Temple's inequality for a linear rotor in an axial field

(a) A linear rotor has H = L² + V with V = −(1/2) cos θ − 2 cos²θ, in units of its rotational constant. E₀ is its lowest energy with L_z = 1. Enclose E₀ from the mean and variance of H in simple states, with a proved bound on the next level.
(b) As in (a), with V = −cos θ − 2 cos²θ.
(c) As in (a), with V = −2 cos θ − 2 cos²θ.

Bounds are rounded outwards (lower ones down, upper ones up), and energy variances are rounded up. Gaps and percentages come from the rounded numbers as printed.

(a) Writing ψ = f(θ) sin θ e^(iϕ) turns H into −∇² + V on f, where ∇²f = f″ + 3f′ cot θ, with weight sin³θ, and V gains the constant 2. With c = cos θ ∈ [−1, 1] and the constant 2 included, V = −2c² − c/2 + 2.

Let E₁ be the next level in this sector. Without V, level n is n(n + 3). Since
  V + 1/2 = −2c² − c/2 + 5/2 = (1 − c)(2c + 5/2) ≥ 0
min–max gives E₁ ≥ 4 − 1/2 = 7/2.

If E₁ ≥ ρ, then (H − E₀)(H − ρ) ≥ 0, so a state of mean energy η < ρ and variance σ² gives Temple's bounds η − σ²/(ρ − η) ≤ E₀ ≤ η. Take ρ = 7/2.

For f = 1, (H − 2)f = −2c² − c/2. Averaging over the normalized measure, ⟨cⁿ⁺²⟩/⟨cⁿ⟩ = (n + 1)/(n + 5) and odd moments vanish, so ⟨c²⟩ = 1/5 and ⟨c⁴⟩ = 3/35. Then
  (f, (H − 2)f) = ⟨−2c² − c/2⟩ = −2/5
  ‖(H − 2)f‖² = ⟨4c⁴ + 2c³ + c²/4⟩ = 12/35 + 1/20 = 11/28
so η = 2 − 2/5 = 8/5 and σ² = 11/28 − (2/5)² = 163/700. Thus E₀ ≥ 8/5 − (163/700)/(7/2 − 8/5) = 393/266 > 1.477.

So 1.477 ≤ E₀ ≤ 1.600, a gap of 3.0% of the height above the bottom of the well (4.07). Numerically (uncertified) E₀ ≈ 1.5653. On the same scale the lower bound misses it by 2.2%, and the upper by 0.85%. With the numerical E₁ ≈ 5.133 for ρ, this state would give about 1.5341 (uncertified).

(b) With c = cos θ ∈ [−1, 1] and the constant 2 included, V = −2c² − c + 2.

Without V, level n is n(n + 3). Since
  V + 1 = −2c² − c + 3 = (1 − c)(2c + 3) ≥ 0
min–max gives E₁ ≥ 4 − 1 = 3.

Take ρ = 3.

For f = 1, (H − 2)f = −2c² − c. Averaging over the normalized measure, ⟨cⁿ⁺²⟩/⟨cⁿ⟩ = (n + 1)/(n + 5) and odd moments vanish, so ⟨c²⟩ = 1/5 and ⟨c⁴⟩ = 3/35. Then
  (f, (H − 2)f) = ⟨−2c² − c⟩ = −2/5
  ‖(H − 2)f‖² = ⟨4c⁴ + 4c³ + c²⟩ = 12/35 + 1/5 = 19/35
so η = 2 − 2/5 = 8/5 and σ² = 19/35 − (2/5)² = 67/175. Thus E₀ ≥ 8/5 − (67/175)/(3 − 8/5) = 65/49 > 1.3265.

For f = 1 + c/4 + c²/4, (H − 2)f = −c⁴/2 − 3c³/4 + c²/4 − 1/2. With ⟨c⁶⟩ = 1/21 and ⟨c⁸⟩ = 1/33 as well,
  ‖f‖² = ⟨c⁴/16 + c³/8 + 9c²/16 + c/2 + 1⟩ = 3/560 + 9/80 + 1 = 313/280
  (f, (H − 2)f) = ⟨−c⁶/8 − 5c⁵/16 − 5c⁴/8 − 11c³/16 + c²/8 − c/8 − 1/2⟩ = −1/168 − 3/56 + 1/40 − 1/2 = −449/840
  ‖(H − 2)f‖² = ⟨c⁸/4 + 3c⁷/4 + 5c⁶/16 − 3c⁵/8 + 9c⁴/16 + 3c³/4 − c²/4 + 1/4⟩ = 1/132 + 5/336 + 27/560 − 1/20 + 1/4 = 2501/9240
so η = 2 + (−449/840)/(313/280) = 1429/939 and σ² = (2501/9240)/(313/280) − (449/939)² < 0.0135. Thus E₀ ≥ 1429/939 − 0.0135/(3 − 1429/939) > 1.5126.

So 1.5126 ≤ E₀ ≤ 1.5219, a gap of 0.21% of the height above the bottom of the well (4.52). Numerically (uncertified) E₀ ≈ 1.51939. On the same scale the lower bounds 1.3265 and 1.5126 miss it by 4.3% and 0.15%, and the upper bounds 1.6000 and 1.5219 by 1.8% and 0.056%. With the numerical E₁ ≈ 5.151 for ρ, the last state would give about 1.51811 (uncertified).

(c) With c = cos θ ∈ [−1, 1] and the constant 2 included, V = −2c² − 2c + 2.

Without V, level n is n(n + 3). Since
  V + 2 = −2c² − 2c + 4 = (1 − c)(2c + 4) ≥ 0
min–max gives E₁ ≥ 4 − 2 = 2.

Take ρ = 2.

For f = 1 + c/2, (H − 1)f = −c³ − 3c² + c/2 + 1. Averaging over the normalized measure, ⟨cⁿ⁺²⟩/⟨cⁿ⟩ = (n + 1)/(n + 5) and odd moments vanish, so ⟨c²⟩ = 1/5, ⟨c⁴⟩ = 3/35 and ⟨c⁶⟩ = 1/21. Then
  ‖f‖² = ⟨c²/4 + c + 1⟩ = 1/20 + 1 = 21/20
  (f, (H − 1)f) = ⟨−c⁴/2 − 5c³/2 − 11c²/4 + c + 1⟩ = −3/70 − 11/20 + 1 = 57/140
  ‖(H − 1)f‖² = ⟨c⁶ + 6c⁵ + 8c⁴ − 5c³ − 23c²/4 + c + 1⟩ = 1/21 + 24/35 − 23/20 + 1 = 7/12
so η = 1 + (57/140)/(21/20) = 68/49 and σ² = (7/12)/(21/20) − (19/49)² < 0.406. Thus E₀ ≥ 68/49 − 0.406/(2 − 68/49) > 0.7246.

For f = 1 + 3c/5 + 2c²/5, (H − 1)f = −4c⁴/5 − 2c³ + 6c²/5 + c + 1/5. With ⟨c⁸⟩ = 1/33 as well,
  ‖f‖² = ⟨4c⁴/25 + 12c³/25 + 29c²/25 + 6c/5 + 1⟩ = 12/875 + 29/125 + 1 = 218/175
  (f, (H − 1)f) = ⟨−8c⁶/25 − 32c⁵/25 − 38c⁴/25 − 22c³/25 + 47c²/25 + 28c/25 + 1/5⟩ = −8/525 − 114/875 + 47/125 + 1/5 = 226/525
  ‖(H − 1)f‖² = ⟨16c⁸/25 + 16c⁷/5 + 52c⁶/25 − 32c⁵/5 − 72c⁴/25 + 8c³/5 + 37c²/25 + 2c/5 + 1/25⟩ = 16/825 + 52/525 − 216/875 + 37/125 + 1/25 = 1998/9625
so η = 1 + (226/525)/(218/175) = 440/327 and σ² = (1998/9625)/(218/175) − (113/327)² < 0.0473. Thus E₀ ≥ 440/327 − 0.0473/(2 − 440/327) > 1.2732.

So 1.2732 ≤ E₀ ≤ 1.3456, a gap of 1.4% of the height above the bottom of the well (5.34). Numerically (uncertified) E₀ ≈ 1.34255. On the same scale the lower bounds 0.7246 and 1.2732 miss it by 12% and 1.3%, and the upper bounds 1.3878 and 1.3456 by 0.85% and 0.057%. With the numerical E₁ ≈ 5.214 for ρ, the last state would give about 1.33334 (uncertified).